Moment hierarchy for the mixed-spin (1, 1/2) Heisenberg model on a modulated simple cubic lattice, J = (0.5, 1, 0.4, 1)

Spins 1 (A sites) and 1/2 (B and C sites) sit on an infinite simple cubic lattice with a periodic pattern of couplings. Its 3D cell has four sites (A1, A2, B, C), and B(0,−1,−1) is B shifted by (0,−1,−1) cells. Each cell's twelve bonds form four symmetry classes:
class 1, J₁ = 0.5: A1–B, A1–B(0,−1,−1), A2–B, A2–B(−1,−1,0) (making sheets)
class 2, J₂ = 1: A1–C, A1–C(1,1,0), A2–C, A2–C(0,1,1) (making sheets)
class 3, J₃ = 0.4: A1–A2(1,0,0), A1–A2(0,0,−1) (making chains)
class 4, J₄ = 1: B–C(0,1,0), B–C(1,1,1) (making chains)
H = Σ J Sᵢ·Sⱼ counts each bond once, with ħ = 1. Bound the ground-state energy per site, e.

Bounds and proved ranges are rounded outwards (lower ends down, upper ends up). Gaps and percentages come from the printed numbers.

Let c₁, c₂, c₃, c₄ be the means of ⟨S·S⟩ over each class. Then e = 0.5 c₁ + c₂ + 0.2 c₃ + 0.5 c₄. Squares give a first bound. Their four-spin terms cancel by S×S = iS, and an unbonded pair is given its extreme S·S.
Let S be A1's spin, and L₁ the sum over B, B(0,−1,−1), L₂ the sum over C, C(1,1,0) and L₃ the sum over A2(1,0,0), A2(0,0,−1). For U = −4.7 S − 0.9 L₁ − 0.9 L₂ − L₃ + iS×(0.9 L₁ + 0.9 L₂ + L₃) and V = 4.7 + S·(0.9 L₁ + 0.9 L₂ + L₃),
  0 ≤ U†·U + V² = 66.27 + 22.95 S·L₁ + 22.95 S·L₂ + 25.2 S·L₃ + 2.43 L₁² + 4.86 L₁·L₂ + 5.4 L₁·L₃ + 2.43 L₂² + 5.4 L₂·L₃ + 3L₃².
On average S·L₁ = 2c₁, S·L₂ = 2c₂, S·L₃ = 2c₃, L₁² ≤ 2, L₁·L₂ ≤ 1, L₁·L₃ ≤ 2, L₂² ≤ 2, L₂·L₃ ≤ 2 and L₃² ≤ 6, so 45.9 c₁ + 45.9 c₂ + 50.4 c₃ ≥ −120.45.
Let S be B's spin, and L₁ the sum over A1, A1(0,1,1), A2, A2(1,1,0) and L₄ the sum over C(0,1,0), C(1,1,1). For U = −5.8 S − 0.5 L₁ − 0.4 L₄ + iS×(L₁ + 0.9 L₄) and V = 2.9 + S·(L₁ + 0.9 L₄),
  0 ≤ U†·U + V² = 33.64 + 21.2 S·L₁ + 18.77 S·L₄ + L₁² + 1.75 L₁·L₄ + 0.7675 L₄².
On average S·L₁ = 4c₁, S·L₄ = 2c₄, L₁² ≤ 20, L₁·L₄ ≤ 4 and L₄² ≤ 2, so 84.8 c₁ + 37.54 c₄ ≥ −62.175.
Let S be C's spin, and L₂ the sum over A1, A1(−1,−1,0), A2, A2(0,−1,−1) and L₄ the sum over B(0,−1,0), B(−1,−1,−1). For U = −5.8 S − 0.5 L₂ − 0.4 L₄ + iS×(L₂ + 0.9 L₄) and V = 2.9 + S·(L₂ + 0.9 L₄),
  0 ≤ U†·U + V² = 33.64 + 21.2 S·L₂ + 18.77 S·L₄ + L₂² + 1.75 L₂·L₄ + 0.7675 L₄².
On average S·L₂ = 4c₂, S·L₄ = 2c₄, L₂² ≤ 20, L₂·L₄ ≤ 4 and L₄² ≤ 2, so 84.8 c₂ + 37.54 c₄ ≥ −62.175.
Multiplying by 0.003968, 0.003748 and 0.009645 and adding gives e ≥ −1.31066 + R, with the remainder R = 0.00004 c₁ − 0.00003 c₂ + 0.00002 c₃ − 0.00278 c₄ (rounded away from zero). Since c₁ ≥ −1, c₂ ≤ 1/2, c₃ ≥ −2 and c₄ ≤ 1/4, R ≥ −0.00079. So e ≥ −1.3115.

Any state bounds e from above. These repeat a unit along the given cell vectors, perhaps with commuting or disjoint gates on top, so that interval arithmetic can evaluate them on the infinite lattice.
optimized unit | repeated by | e ≤
eight unentangled spins | (1,1,0) (1,0,1) (0,1,1) | −1.075 + 10⁻⁶
eight spins with 24 commuting gates exp(−iθSᶻSᶻ), one a bond, in local axes | (1,1,0) (1,0,1) (0,1,1) | −1.2074
two 12-site clusters | (2,0,0) (1,1,2) (0,1,−1) | −1.1557
two 12-site clusters joined by one 4-site and five 3-site gates | (2,0,0) (1,1,2) (0,1,−1) | −1.1919

The matrix ⟨P†Q⟩ over any list of operators is positive semidefinite in every state. A ground state averaged over symmetries keeps its energy, so entries can be equated under translations and 16 point operations, and many vanish or coincide by spin symmetries and time reversal. Optimizing over the remaining entries, or moments, is a semidefinite program, whose dual certificate is verified in interval arithmetic. Lists are centred on A1, B and C, with 1 included, and reach is the sum of an operator's sites' distances from the centre, in bonds. For example, with A1, B, C as sites 0 to 2, the matrix's real part, summed over components, includes
P \ Q | S₀ | S₁ | S₂ | iS₀×S₁ | iS₀×S₂
S₀ | 2 | c₁ | c₂ | −c₁ | −c₂
S₁ | c₁ | 3/4 | ⟨S₁·S₂⟩ | c₁ | 0
S₂ | c₂ | ⟨S₁·S₂⟩ | 3/4 | 0 | c₂
iS₀×S₁ | −c₁ | c₁ | 0 | 1 − (1/2)c₁ | 2⟨S₁·S₂⟩ − Re⟨(S₀·S₁)(S₀·S₂)⟩
iS₀×S₂ | −c₂ | 0 | c₂ | 2⟨S₁·S₂⟩ − Re⟨(S₀·S₁)(S₀·S₂)⟩ | 1 − (1/2)c₂

rung | operators added (how many at each centre) | moments | e ≥ | relative gap to −1.2074 | uncertified c₁, c₂, c₃, c₄ | seconds
1 | Sᵢ to reach 1 (7+7+7) | 15 | −2.6122 | 116% | −1.22, −1.22, −2.00, −0.75 | <0.1
2 | Sᵢ to reach 2 (25+25+25) | 52 | −2.6122 | 116% | −1.22, −1.22, −2.00, −0.75 | <0.1
3 | Sᵢ·Sⱼ on bonds to reach 3 (36+36+36) | 168 | −1.7123 | 42% | −0.76, −0.77, −1.95, −0.35 | 0.1
4 | Sᵢ×Sⱼ on bonds to reach 3 (36+36+36) | 382 | −1.3077 | 8.3% | −0.60, −0.62, −1.20, −0.30 | 0.3
5 | rank-2 SᵢSⱼ on bonds to reach 3 (36+36+36) | 382 | −1.3077 | 8.3% | −0.60, −0.62, −1.20, −0.30 | 0.4
6 | products of spins two steps apart to reach 2 (99+99+99) | 1252 | −1.2528 | 3.8% | −0.58, −0.59, −1.17, −0.28 | 2
7 | three-spin products to reach 2 (60+60+60) | 1287 | −1.2515 | 3.7% | −0.58, −0.59, −1.17, −0.28 | 3
8 | Sᵢ to reach 4 (129+129+129); three-spin products to reach 3 (180+180+180) | 4378 | −1.2408 | 2.8% | −0.57, −0.59, −1.15, −0.28 | 48
Rank 2 is the symmetric traceless part of the tensor product, and pairs two steps apart get all three products. Three-spin products live on connected triples, as Sᵢ(Sⱼ·Sₖ) and Sᵢ·(Sⱼ×Sₖ). The levels of a six-arm star require 4c₂ + 2c₄ ≥ −3, but rungs 1, 2, 3, 4 and 5 have −6.38, −6.38, −3.78, −3.08 and −3.08. Rung 6 has −2.92.

Starting from rung 7's −1.2515, each group of operators is either dropped or extended by one shell, and the extensions' gains were used to choose rung 8:
operators | e ≥ if dropped | next reach (how many) | moments | e ≥ if extended
Sᵢ | −1.2825 | 3 (63+63+63) | 1586 | −1.2465
Sᵢ·Sⱼ on bonds | −1.2548 | 5 (114+114+114) | 1986 | −1.2513
Sᵢ×Sⱼ on bonds | −1.2678 | 5 (114+114+114) | 2645 | −1.2481
rank-2 SᵢSⱼ on bonds | −1.2516 | not run | – | –
products of spins two steps apart | −1.2751 | not run | – | –
three-spin products | −1.2528 | 3 (180+180+180) | 1976 | −1.2482
Dropping Sᵢ costs most, 0.031 or 70% of that rung's gap. Of the extensions that were run, that of Sᵢ gains most, 0.005 or 11% of that rung's gap. Adding Sᵢ·Sⱼ on bonds gained 0.8999 at first, but only 0.0033 of that is lost by dropping them now.

Rung 8 raises the −1.3115 worked out above to −1.2408, with a separate certificate that isn't printed. So −1.2408 ≤ e ≤ −1.2074, which is 0.1324 to 0.1658 below the unentangled state's −1.075. Quantum Monte Carlo on 864 sites at temperature 1/20 gives an uncertified −1.2235 ± 0.0002, 52% of the way from the lower bound to the upper. Minimizing and maximizing a mean under rung 7 and e ≤ −1.2074 bounds it too.
symmetry-averaged mean | rung 8, uncertified | best trial state | proved range
c₁ | −0.571 | −0.549 | −0.617 to −0.462
c₂ | −0.585 | −0.576 | −0.619 to −0.509
c₃ | −1.152 | −1.089 | not run
c₄ | −0.280 | −0.278 | −0.371 to −0.163
S·S on A1–A2 (2 steps) | 0.924 | not run | ≥ 0.622
S·S on A1–B(1,0,0) (2 steps) | 0.461 | not run | ≥ 0.330
S·S on A1–A1(1,0,0) (3 steps) | −0.930 | not run | −1.164 to −0.555
S·S on A1–A2(0,1,0) (3 steps) | −0.918 | not run | not run
S·S on A1–B(−1,0,0) (4 steps) | 0.452 | not run | not run

At other values of J₃, rung 7 and a state with commuting gates, its repeating unit and angles chosen afresh for each row, give these bounds, beside the rung's uncertified means:
J₃ | e ≥ | e ≤ | relative gap | c₁ | c₂ | c₃ | c₄ | S·S on A1–A2
−0.2 | −0.9692 | −0.9253 | 4.7% | −0.56 | −0.60 | 0.37 | −0.11 | 0.96
0 | −1.0302 | −1.0037 | 2.6% | −0.59 | −0.60 | −1.01 | −0.26 | 0.97
0.2 | −1.1372 | −1.1014 | 3.3% | −0.59 | −0.60 | −1.11 | −0.27 | 0.96
0.6 | −1.3704 | −1.3185 | 3.9% | −0.57 | −0.58 | −1.21 | −0.29 | 0.92
0.8 | −1.4924 | −1.4332 | 4.1% | −0.56 | −0.57 | −1.23 | −0.30 | 0.89
1.2 | −1.7433 | −1.6693 | 4.4% | −0.54 | −0.56 | −1.27 | −0.31 | 0.85